Is there a bond in the 13qπ state of NeH¹⁰⁺?

An electron in ℝ³ has H = −½Δ − 10/r_A − 1/r_B in atomic units, with A and B fixed R apart. In ξ = (r_A+r_B)/R and η = (r_B−r_A)/R, the level that becomes 13q in the united atom, 13qπ, has axial angular momentum m = 1, no node in ξ and 11 nodes in η. With its energy E(R), does W = E + 10/R have a well, or dip under its limit at infinite R?

Bounds are rounded outwards (lower ones down, upper ones up), with the well's depth rounded down and distances after "good to" up. The percentage comes from the printed numbers.

The levels 2pπ, 3dπ, … differ only in η nodes and never cross. At large R the first 11 go to A's n = 2 to 12, so 13qπ ends at −50/169 on A, with n = 13 and parabolic numbers n₁ = 0, n₂ = 11. There W ≈ −50/169 + 9/R − 429/(20R²) − 471.5/R³ (uncertified), which repels at long range through the charges 1 and 9 of the fragments.

With E = −2p²/R², 2r_Ar_B(H−E) is the sum of X = −∂(ξ²−1)∂ + 1/(ξ²−1) + p²(ξ²−1) − 11Rξ on ξ > 1 and Y = −∂(1−η²)∂ + 1/(1−η²) + p²(1−η²) − 9Rη on |η| < 1. X's lowest eigenvalue α and Y's twelfth β grow with p and cancel at the level, so 13qπ lies above a trial energy exactly when α + β > 0 there. On Laguerre and Legendre series, X and Y are diagonal plus a sum of squares. Dropping the squares beyond a cut gives exact floors under α and β, and zeroing the coefficients beyond it gives ceilings.
An uncertified scan of the curve suggests three distances, and their energies the trial value W = −0.127, where p² = 5R + 0.0635R²:
R = 35, p² ≈ 252.79: α ≥ −349 and β ≥ 352, so α + β ≥ 3.
R = 40, p² ≈ 301.60: α ≤ −398.9 and β ≤ 398.8, so α + β ≤ −0.1.
R = 45, p² ≈ 353.59: α ≥ −449.15 and β ≥ 449.27, so α + β ≥ 0.12.
So W is under −0.127 at 40 but above it at 35 and 45, and has a minimum between. Shorter cuts at N Laguerre and L Legendre terms show how many that takes:
N | L | W(35) ≥ | W(40) ≤ | W(45) ≥ | well? | time
3 | 21 | −0.24838 | −0.09975 | −0.71862 | undecided | 20 ms
3 | 24 | −0.13839 | −0.12297 | −0.41090 | undecided | 20 ms
3 | 27 | −0.12494 | −0.12724 | −0.17201 | undecided | 20 ms
3 | 30 | −0.12292 | −0.12742 | −0.13156 | undecided | 20 ms
4 | 30 | −0.11798 | −0.12751 | −0.12683 | yes | 20 ms
5 | 33 | −0.11788 | −0.12752 | −0.12668 | yes | 20 ms

Closer triples narrow it. W(40) is at least 6.5×10⁻⁵ under W(39) and 0.00011 under W(41). W(39.8) is at least 1.5×10⁻⁶ under W(39.6) and 6.4×10⁻⁶ under W(40). W(39.74) is at least 1.5×10⁻⁸ under W(39.72) and 6.7×10⁻⁸ under W(39.76). So a minimum lies within 0.02 of 39.74, where W ≤ −0.12753.

Here are more enclosures along 13qπ. The kinetic energy T, and W's slope, which the virial theorem gives as −(W+T)/R from unrounded values, are uncertified.
R | E | W + 50/169 | T | slope
24 | [−0.418, −0.417] | [0.294, 0.296] | 0.481 | −0.020
32 | [−0.4129, −0.4128] | [0.1954, 0.1956] | 0.324 | −0.0070
40 | [−0.3776, −0.3775] | [0.1682, 0.1684] | 0.126 | 4.9×10⁻⁵
47.1 | [−0.3388, −0.3387] | [0.1693, 0.1695] | 0.126 | −1×10⁻⁶
64 | [−0.3196, −0.3195] | [0.1325, 0.1327] | 0.283 | −0.0019
99 | [−0.3088, −0.3087] | [0.0880, 0.0882] | 0.292 | −0.00085

To cover the gaps between these points, note that the product RE falls as R grows, with slope −T. So a floor under E at R keeps W ≥ −0.1285 inwards as far as (RE + 10)/(−0.1285):
E(47.1) ≥ −0.3388 gives RW ≥ −5.95748, good to 46.37.
E(46.37) ≥ −0.3422 gives RW ≥ −5.867814, good to 45.67.
E(45.67) ≥ −0.3456 gives RW ≥ −5.783552, good to 45.01.
E(45.01) ≥ −0.3489 gives RW ≥ −5.703989, good to 44.39.
E(44.39) ≥ −0.3521 gives RW ≥ −5.629719, good to 43.82.
E(43.82) ≥ −0.3551 gives RW ≥ −5.560482, good to 43.28.
E(43.28) ≥ −0.3581 gives RW ≥ −5.498568, good to 42.8.
E(42.8) ≥ −0.3608 gives RW ≥ −5.44224, good to 42.36.
E(42.36) ≥ −0.3633 gives RW ≥ −5.389388, good to 41.95.
E(41.95) ≥ −0.3657 gives RW ≥ −5.341115, good to 41.57.
In all, 29 steps reach 0, the shortest 0.28 long at R = 39.1. W ≥ −0.1277 takes 77 steps (1.5 s). W ≥ −0.12756 takes 193 steps (4.2 s).

So the least W for R ≤ 47.1 is in [−0.12756, −0.12753], a gap of 2.7% of the depth 0.00110 that comes next. Leaving the well outwards costs at least 0.00110 hartree, as W(47.1) ≥ −0.12643. Its bottom is at least 0.16 above −50/169, so this well is only metastable.